Intermediate Hamiltonians for the soft-core Coulomb potential

In the continuum in three dimensions, H = −½∇² + V(r) in atomic units, with V(r) = −1/√(r² + 25). Bound the lowest level E with ℓ = 0 and with ℓ = 1, by splitting off a solvable Coulomb Hamiltonian H₀ and projecting the rest on N functions. Errors, in brackets, are relative to the binding energy.

Bounds are rounded outwards (lower ones down, upper ones up), and the Sturmians' κ and Z in the safe direction. Errors come from the printed numbers.

Write H = H₀ + W with W > 0. By Cauchy–Schwarz, W ≥ Σ|i⟩(B⁻¹)ᵢⱼ⟨j| for any N functions, where Bᵢⱼ = ⟨i|1/W|j⟩. Bazley takes H₀'s lowest eigenstates, so the levels are bounded below by those of an N×N matrix, but capped at the first level of H₀ that is left out. Ritz's upper bound uses ⟨i|W|j⟩ in place of B⁻¹. Integrals and eigenvalues are enclosed in interval arithmetic, and errors are measured from the middle of a validated node count's interval. The tables give that matrix's lowest eigenvalue, the cap, and the resulting bounds.

For ℓ = 0, −0.107081374 < E < −0.107081373, and the next level is between −0.05318 and −0.05317. The base potential −1.05/r leaves W = 1.05/r − 1/√(25 + r²). H₀'s levels begin −0.55125, −441/3200 and −49/800, and its first two reduced radial functions are r e^(−21r/20) and (1 − 21r/40)r e^(−21r/40). In the first, ⟨1/W⟩ ≈ 2.11683, whose inverse 0.472404 replaces ⟨W⟩ ≈ 0.911750. For N = 2, with normalized functions, B ≈ [[2.116831, −1.532945], [−1.532945, 23.35788]] and B⁻¹ ≈ [[0.495976, 0.0325502], [0.0325502, 0.0449483]].
N | matrix's lowest | cap | lower | Ritz | lower, next level
1 | −0.0788 | −441/3200 | −0.138 (29%) | 0.361 (437%) | −0.1379 (159%)
2 | −0.11166 | −49/800 | −0.1117 (4.3%) | −0.1049 (2.0%) | −0.0613 (15%)
3 | −0.111104 | −441/12800 | −0.1112 (3.8%) | −0.1054 (1.6%) | −0.0555 (4.4%)
4 | −0.11099 | −0.02205 | −0.1110 (3.7%) | −0.1054 (1.6%) | −0.0554 (4.2%)
6 | −0.11093 | −9/800 | −0.1110 (3.7%) | −0.1054 (1.6%) | −0.0553 (4.0%)
The cap sets the lower bound on E at N = 1.

The deeper base −3.2/r, tuned for N = 6, has the levels −5.12, −1.28 and −128/225. In its lowest state, ⟨1/W⟩ ≈ 0.1524107, whose inverse 6.56122 replaces ⟨W⟩ ≈ 10.0411. For N = 2, with normalized functions, B ≈ [[0.1524107, −0.06052625], [−0.06052625, 0.6686084]] and B⁻¹ ≈ [[6.80589, 0.616108], [0.616108, 1.55142]].
N | matrix's lowest | cap | lower | Ritz | lower, next level
1 | 1.441 | −1.28 | −1.28 (1100%) | 4.93 (4700%) | −1.28 (2310%)
2 | 0.0407 | −128/225 | −0.569 (431%) | 0.134 (225%) | −0.569 (970%)
3 | −0.0944 | −0.32 | −0.320 (199%) | −0.083 (22%) | −0.320 (502%)
4 | −0.107493 | −0.2048 | −0.205 (91%) | −0.1060 (1.0%) | −0.205 (286%)
6 | −0.107775 | −128/1225 | −0.10778 (0.65%) | −0.10664 (0.41%) | −0.1045 (97%)
The cap sets the lower bound on E at N = 1, 2, 3 and 4.

Bound Coulomb states are not complete, but the Sturmians Sₙ, which are r e^(−κr) times Laguerre polynomials orthonormal in the weight 1/r, are. With a base −Z/r, they make H₀ + ½κ² diagonal, with entries κ(n + 1) − Z for n = 0, 1, …. Projecting W on Sₙ/r then proves E ≥ −½κ² if that diagonal plus B⁻¹ is positive, and no omitted entry is negative. Any Z ≥ 1 keeps W positive, and Z is taken about as large as the omitted entries allow. The Ritz column uses its own κ, at which −½κ² is its result. For N = 1, κ = 0.525 and Z = 1.05 give the entries −0.525 and 0, and B⁻¹ ≈ 0.657801 lifts the first to 0.13. For N = 2, κ = 0.46287 and Z = 1.38 give the entries −0.91713, −0.45426 and 0.00861. Then B ≈ [[1.0259966, −0.23433139], [−0.23433139, 1.3481820]], and the sum [[0.09782353, 0.1764120], [0.1764120, 0.3181423]] has determinant 6.1×10⁻⁷.
N | κ | Z | lower | Sturmian Ritz | time
1 | 0.525 | 1.05 | −0.138 (29%) | −0.080 (25%) | 0.2 s
2 | 0.46287 | 1.38 | −0.107125 (0.041%) | −0.1059 (1.1%) | 0.4 s
3 | 0.4627787 | 1.85 | −0.10708207 (0.00065%) | −0.107038 (0.041%) | 0.7 s
From below, two Sturmians beat the best result with six bound states.

For ℓ = 1, −0.068187159 < E < −0.068187158, and the next level is between −0.03737 and −0.03736. With the base −1.05/r, H₀'s levels begin −441/3200, −49/800 and −441/12800, and its first two reduced radial functions are r²e^(−21r/40) and (1 − 7r/40)r²e^(−7r/20). In the first, ⟨1/W⟩ ≈ 16.60504, whose inverse 0.0602227 replaces ⟨W⟩ ≈ 0.128417. For N = 2, with normalized functions, B ≈ [[16.60504, −14.90513], [−14.90513, 105.0919]] and B⁻¹ ≈ [[0.0690081, 0.00978738], [0.00978738, 0.0109036]].
N | matrix's lowest | cap | lower | Ritz | lower, next level
1 | −0.07759 | −49/800 | −0.0776 (14%) | −0.0093 (86%) | −0.0613 (64%)
2 | −0.07303 | −441/12800 | −0.0731 (7.2%) | −0.0663 (2.8%) | −0.0462 (24%)
3 | −0.07206 | −0.02205 | −0.0721 (5.7%) | −0.0668 (2.0%) | −0.0432 (16%)
4 | −0.07167 | −49/3200 | −0.0717 (5.2%) | −0.0670 (1.7%) | −0.0422 (13%)
6 | −0.07135 | −441/51200 | −0.0714 (4.7%) | −0.0671 (1.6%) | −0.0415 (11%)

The deeper base −2.9/r, tuned for N = 6, has the levels −1.05125, −841/1800 and −841/3200. In its lowest state, ⟨1/W⟩ ≈ 0.683380, whose inverse 1.46331 replaces ⟨W⟩ ≈ 1.91460. For N = 2, with normalized functions, B ≈ [[0.6833802, −0.2809854], [−0.2809854, 1.947437]] and B⁻¹ ≈ [[1.55560, 0.224449], [0.224449, 0.545880]].
N | matrix's lowest | cap | lower | Ritz | lower, next level
1 | 0.4121 | −841/1800 | −0.468 (586%) | 0.864 (1370%) | −0.468 (1150%)
2 | −0.01782 | −841/3200 | −0.263 (286%) | 0.0115 (117%) | −0.263 (604%)
3 | −0.06464 | −0.1682 | −0.169 (148%) | −0.0621 (8.9%) | −0.169 (352%)
4 | −0.0681527 | −841/7200 | −0.1169 (71%) | −0.068094 (0.14%) | −0.1169 (213%)
6 | −0.06819180 | −841/12800 | −0.0681918 (0.0068%) | −0.0681827 (0.0065%) | −0.0658 (76%)
The cap sets the lower bound on E at N = 1, 2, 3 and 4.

With Sturmians, the entries are κ(n + 2) − Z. For N = 1, κ = 0.36985 and Z = 1.1 give the entries −0.3603 and 0.00955, and B⁻¹ ≈ 0.360317 lifts the first to 0.000017. For N = 2, κ = 0.369308 and Z = 1.47 give the entries −0.731384, −0.362076 and 0.007232. Then B ≈ [[1.31453036, −0.260334226], [−0.260334226, 1.47674334]], and the sum [[0.05686405, 0.1389598], [0.1389598, 0.3395869]] has determinant 4.6×10⁻⁷.
N | κ | Z | lower | Sturmian Ritz | time
1 | 0.36985 | 1.1 | −0.06840 (0.31%) | −0.0602 (12%) | 0.2 s
2 | 0.369308 | 1.47 | −0.0681942 (0.010%) | −0.068175 (0.018%) | 0.5 s
3 | 0.369293 | 1.84 | −0.0681887 (0.0023%) | −0.068175 (0.018%) | 0.8 s
4 | 0.36928967 | 2.2 | −0.06818744 (0.00041%) | −0.0681834 (0.0055%) | 1.1 s
From below, three Sturmians beat the best result with six bound states.